A wire network of eight cells at flux 1/8 per square

1 · · ·
2 3 3 ·
2 4 5 6
2 7 · 8

Equal digits mark the unit squares of one cell, and thin wires follow the cells' outlines. With f = 1/8 flux quanta per square, bound the lowest eigenvalue λ of (−i d/ds − a)², where a is the vector potential along a wire and junctions are Kirchhoff. In a superconductor, λ sets the Little–Parks shift of Tc.

Bounds are rounded outwards (lower ones down, upper ones up). Percentages come from the printed bounds.

From the picture's lower left corner, the junctions are at A(0, 3), B(1, 3), C(1, 2), D(2, 2), E(3, 2), F(1, 1), G(2, 1), H(3, 1), I(4, 1), J(1, 0). A ring of length P whose flux is δ from an integer costs at least (2πδ/P)². Share out each wire's kinetic energy among rings:

cells enclosed | wires | P | flux | level | share | share×level ≥
1 | AB AB′ | 4 | 1/8 | π²/256 | 3/5 | 0.0231
5 | DE DG EH GH | 4 | 1/8 | π²/256 | 1/10 | 0.0038
7 | FG FJ GJ | 4 | 1/8 | π²/256 | 1/10 | 0.0038
8 | HI HI′ | 4 | 1/8 | π²/256 | 2/5 | 0.0154
1, 2 | AB′ AJ BC CF FJ | 10 | 1/2 | π²/100 | 3/10 | 0.0296
2, 4 | AB AJ BC CD DG FG FJ | 10 | 1/2 | π²/100 | 1/5 | 0.0197
2, 7 | AB AJ BC CF FG GJ | 10 | 1/2 | π²/100 | 1/10 | 0.0098
6, 8 | EH EI HI′ | 6 | 1/4 | π²/144 | 3/10 | 0.0205
3, 4, 5 | BC BE CF EH FG GH | 8 | 1/2 | π²/64 | 1/5 | 0.0308
3, 4, 7 | BC BE CF DE DG FJ GJ | 10 | 1/2 | π²/100 | 1/10 | 0.0098
3, 5, 6 | BC BE CD DG EI GH HI | 10 | 1/2 | π²/100 | 1/10 | 0.0098
5, 6, 8 | DE DG EI GH HI′ | 8 | 3/8 | 9π²/1024 | 1/5 | 0.0173
2, 3, 4, 7 | AB AJ BE DE DG GJ | 12 | 7/8 | π²/2304 | 1/10 | 0.0004
4, 5, 6, 7 | CD CF DE EI FJ GH GJ HI | 10 | 1/2 | π²/100 | 3/10 | 0.0296
1, 2, 3, 4, 5, 6, 7, 8 | AB′ AJ BE EI GH GJ HI′ | 18 | 11/8 | π²/576 | 1/10 | 0.0017

No wire's shares may exceed 1 in all, and each wire collects share×level from every ring through it. The phase θ is for later.

wire | cells beside it | ℓ | θ = 2πf∫x dy | share used | cost per probability
AB | 1, 2 | 1 | 0 | 1 | 0.0231 + 0.0197 + 0.0098 + 0.0004 = 0.0530
AB′ | 1 | 3 | −π/4 | 1 | 0.0231 + 0.0296 + 0.0017 = 0.0544
AJ | 2 | 4 | 0 | 4/5 | 0.0296 + 0.0197 + 0.0098 + 0.0004 + 0.0017 = 0.0612
BC | 2, 3 | 1 | −π/4 | 1 | 0.0296 + 0.0197 + 0.0098 + 0.0308 + 0.0098 + 0.0098 = 0.1095
BE | 3 | 3 | −3π/4 | 3/5 | 0.0308 + 0.0098 + 0.0098 + 0.0004 + 0.0017 = 0.0525
CD | 3, 4 | 1 | 0 | 3/5 | 0.0197 + 0.0098 + 0.0296 = 0.0591
CF | 2, 4 | 1 | −π/4 | 1 | 0.0296 + 0.0098 + 0.0308 + 0.0098 + 0.0296 = 0.1096
DE | 3, 5 | 1 | 0 | 4/5 | 0.0038 + 0.0098 + 0.0173 + 0.0004 + 0.0296 = 0.0609
DG | 4, 5 | 1 | −π/2 | 4/5 | 0.0038 + 0.0197 + 0.0098 + 0.0098 + 0.0173 + 0.0004 = 0.0608
EH | 5, 6 | 1 | −3π/4 | 3/5 | 0.0038 + 0.0205 + 0.0308 = 0.0551
EI | 6 | 2 | −π | 1 | 0.0205 + 0.0098 + 0.0173 + 0.0296 + 0.0017 = 0.0789
FG | 4, 7 | 1 | 0 | 3/5 | 0.0038 + 0.0197 + 0.0098 + 0.0308 = 0.0641
FJ | 2, 7 | 1 | −π/4 | 1 | 0.0038 + 0.0296 + 0.0197 + 0.0098 + 0.0296 = 0.0925
GH | 5 | 1 | 0 | 1 | 0.0038 + 0.0308 + 0.0098 + 0.0173 + 0.0296 + 0.0017 = 0.0930
GJ | 7 | 2 | −π/2 | 4/5 | 0.0038 + 0.0098 + 0.0098 + 0.0004 + 0.0296 + 0.0017 = 0.0551
HI | 6, 8 | 1 | 0 | 4/5 | 0.0154 + 0.0098 + 0.0296 = 0.0548
HI′ | 8 | 3 | π/4 | 1 | 0.0154 + 0.0205 + 0.0173 + 0.0017 = 0.0549

The cheapest wire bounds the whole, so λ ≥ 0.0525, set by BE. From above, London's trial state has constant modulus. If its phase winds (0, 1, 0, 0, 0, 0, 0, 0) times around the cells, its loop currents 2πj obey Kirchhoff's equations, with lengths as resistances and winding − flux as the source:

4j₁ − j₂ = −1/8
−j₁ + 8j₂ − j₃ − j₄ − j₇ = 1 − 3/8
−j₂ + 6j₃ − j₄ − j₅ = −1/4
−j₂ − j₃ + 4j₄ − j₅ − j₇ = −1/8
−j₃ − j₄ + 4j₅ − j₆ = −1/8
−j₅ + 4j₆ − j₈ = −1/8
−j₂ − j₄ + 4j₇ = −1/8
−j₆ + 4j₈ = −1/8

Thus j ≈ (−0.0166, 0.0585, −0.0536, −0.0562, −0.0741, −0.0614, −0.0307, −0.0466), and Σj×(right side) ≈ 0.08566. Times 4π², over the total length 28, this gives λ ≤ 0.1208. The windings (0, 0, 0, 0, 0, 0, 0, 0) give the next-lowest value, 0.1680.

Solving on each wire gives an exact count. The levels below k² number Σ⌊kℓ/π⌋ plus the negative pivots of the Hermitian matrix with diagonal Σ cot kℓ and off-diagonals −Σexp(iθ)/sin kℓ.

Here every kℓ is below π, so only the pivots count.

k | pivots, A to J | count
0.3284 | 3.86, 2.97, 5.57, 7.08, 5.64, 6.42, 6.19, 5.81, 0.834, 0.0016 | 0
0.3285 | 3.86, 2.97, 5.56, 7.08, 5.63, 6.42, 6.19, 5.80, 0.832, −0.0056 | 1

The count gives 0.107846 ≤ λ ≤ 0.107913. The rings reach 49% of that upper bound, and London's exceeds it by 12%.

The three methods at this and other fields:

flux f | rings' bound, best shares | λ | London's bound | windings
1/16 | 0.0216 | 0.0405 to 0.0406 | 0.0420 | (0, 0, 0, 0, 0, 0, 0, 0)
1/8 | 0.0559 | 0.107846 to 0.107913 | 0.121 | (0, 1, 0, 0, 0, 0, 0, 0)
3/16 | 0.0713 | 0.144 to 0.145 | 0.200 | (0, 1, 1, 0, 0, 0, 0, 0)
1/4 | 0.0685 | 0.149 to 0.150 | 0.230 | (0, 1, 1, 0, 0, 0, 0, 0)
3/8 | 0.0752 | 0.207 to 0.208 | 0.400 | (0, 1, 1, 1, 0, 1, 0, 0)
1/2 | 0.108 | 0.253 to 0.254 | 0.432 | (0, 2, 1, 1, 0, 1, 0, 0)